Density-matrix conditions for a C₁₀H₁₀ hydrocarbon with one heptagon in the Hubbard model

The molecule is C₁₀H₁₀, with the SMILES C=CC=C1C=CC=CC=C1. Its 10 carbons, numbered in that order, have one π orbital each, and the 10 bonds are 1–2–…–10 and 4–10. The Hamiltonian is H = −t Σ hᵢⱼ + U Σ nᵢ↑nᵢ↓, where hᵢⱼ = Σσ (c†ᵢσ cⱼσ + h.c.) hops along a bond. Here t = 1 and U = 2, so energies are in units of t.

We bound E₀, the lowest energy of this finite lattice model with 10 π electrons and any spin, by minimizing ⟨H⟩ under conditions that every two-electron density matrix obeys. The dual solutions are verified in interval arithmetic.

Bounds are rounded outwards (lower ones down, upper ones up, after a tiny safety margin that can shift even round values). Gaps, gains and their percentages come from the printed numbers.

The Hückel levels are −2.138, −1.618, −1.247, −1.142, −0.145, 0.445, 0.618, 1.369, 1.802 and 2.057, so 10 free electrons close a shell below a gap of 0.590. The best determinant found, which breaks spin symmetry with |n↑ − n↓| up to 0.37, gives E₀ ≤ −7.553 and a Lanczos vector of spin 0 over 63,504 determinants gives E₀ ≤ −8.310, a correlation energy of 0.757.

Averaged over spin rotations and the symmetry (5↔10, 6↔9, 7↔8), the one- and two-electron density matrices have 1391 distinct entries, which fix ⟨H⟩ and are tied by ⟨Σnᵢ⟩ = 10 and ⟨c†c(Σnᵢ − 10)⟩ = 0. Condition D asks for ⟨A†A⟩ ≥ 0 for every combination A of products cc, which gives blocks of 55 singlet and 45 triplet pairs. Alone, it lets all 45 electron pairs take the ground state of two electrons with the one-body terms divided by 9. That energy is at least −0.4373 for a singlet and −0.4174 for a triplet, so E₀ ≥ 45×(−0.4373) = −19.6785. This puts 8.53 electrons in one orbital.

Q does the same for c†c†, and G for c†c less a constant, with 100 charge and 100 spin operators. T1 and T2 ask for ⟨A†A + AA†⟩ ≥ 0 with A made of ccc or of c†cc, in which three-electron terms cancel. Here their terms lie on at most two atoms or on one of the 11 connected triples. Symmetry splits the blocks further.

conditions | largest block | seconds | E₀ ≥ | gap/correlation energy
DQ | 34 | 1.9 | −9.762 | 192%
DG | 58 | 5.8 | −8.544 | 31%
DQG | 58 | 6.8 | −8.488 | 24%
DQG + T1 | 64 | 8.0 | −8.435 | 17%
DQG + T2 terms within a bond | 58 | 7.2 | −8.488 | 24%
DQG + T2 terms on any two atoms | 160 | 11 | −8.435 | 17%
DQG + T1 + T2 | 199 | 19 | −8.379 | 9.1%

The optima found violate the missing conditions by these lowest eigenvalues, for A with a unit vector of coefficients over distinct products of spin orbitals.

optimum | Q (singlet, triplet) | G (charge, spin) | T1 (spin ½, 3/2) | T2 (spin ½, 3/2)
D | −3.7, −3.7 | −11, −34 | −3.0, −2.0 | −16, −15
DQ | imposed | −0.37, −0.37 | −0.083, −0.038 | −0.41, −0.34
DG | −0.060, −0.012 | imposed | −0.022, −0.0031 | −0.033, −0.013
DQG | imposed | imposed | −0.0077, −0.0047 | −0.013, −0.010
DQG + T1 | imposed | imposed | imposed | −0.0095, −0.0093

A most violated T2 operator at the DQG optimum has 33%, 63% and 4% of its weight on one, two and three atoms. Of the 0.109 that T1 and T2 gain together, T1 alone brings 49% and T2 within bonds 0%. Taking one block out of DQG lowers its unrounded bound by 0.189 for G's spin block, 0.072 for G's charge block, 0.037 for Q's singlets, 0.033 for D's singlets, 0.002 for Q's triplets and 0.001 for D's triplets. Some of the uncertified optimal moments compare with the symmetry-averaged trial state's as follows.

moment | DQ | DQG | all five | trial state
⟨n₁⟩ | 1.043 | 1.047 | 1.045 | 1.046
⟨n₂⟩ | 1.018 | 1.021 | 1.018 | 1.019
⟨n₃⟩ | 1.067 | 1.075 | 1.072 | 1.082
⟨n₄⟩ | 1.012 | 1.007 | 1.006 | 1.010
⟨n₅⟩ | 0.967 | 0.966 | 0.967 | 0.961
⟨n₁↑n₁↓⟩ | 0.108 | 0.157 | 0.162 | 0.168
⟨n₂↑n₂↓⟩ | 0.095 | 0.176 | 0.179 | 0.181
⟨n₃↑n₃↓⟩ | 0.128 | 0.194 | 0.204 | 0.219
⟨n₄↑n₄↓⟩ | 0.098 | 0.170 | 0.184 | 0.195
⟨n₅↑n₅↓⟩ | 0.073 | 0.135 | 0.147 | 0.152
⟨h₁₂⟩ | 1.607 | 1.511 | 1.532 | 1.569
⟨h₂₃⟩ | 0.889 | 1.008 | 0.985 | 0.950
⟨h₃₄⟩ | 1.331 | 1.226 | 1.264 | 1.329
⟨h₄₅⟩ | 0.790 | 0.891 | 0.884 | 0.841
⟨h₅₆⟩ | 1.472 | 1.366 | 1.400 | 1.464
⟨S₁·S₂⟩ | −0.859 | −0.400 | −0.394 | −0.407
⟨S₂·S₃⟩ | −0.289 | −0.181 | −0.161 | −0.139
⟨S₃·S₄⟩ | −0.617 | −0.250 | −0.259 | −0.272
⟨S₄·S₅⟩ | −0.224 | −0.144 | −0.126 | −0.100
natural occupation 4 | 1.922 | 1.912 | 1.920 | 1.920
natural occupation 5 | 1.915 | 1.716 | 1.738 | 1.838
natural occupation 6 | 0.083 | 0.223 | 0.200 | 0.128
natural occupation 7 | 0.079 | 0.165 | 0.150 | 0.119

As U varies, the first three rungs give these lower bounds.

U | best determinant | trial spin | E₀ ≤ | DQ | DG | DQG | last gap/correlation energy
−4 | −24.342 | 0 | −25.726 | −180.001 | −26.275 | −26.171 | 32%
1 | −10.056 | 0 | −10.242 | −10.830 | −10.305 | −10.287 | 24%
2 | −7.553 | 0 | −8.310 | −9.762 | −8.544 | −8.488 | 24%
4 | −4.333 | 0 | −5.648 | −8.371 | −6.224 | −6.136 | 37%
8 | −2.230 | 0 | −3.221 | −6.756 | −3.914 | −3.839 | 62%
16 | −1.122 | 0 | −1.677 | −5.061 | −2.187 | −2.148 | 85%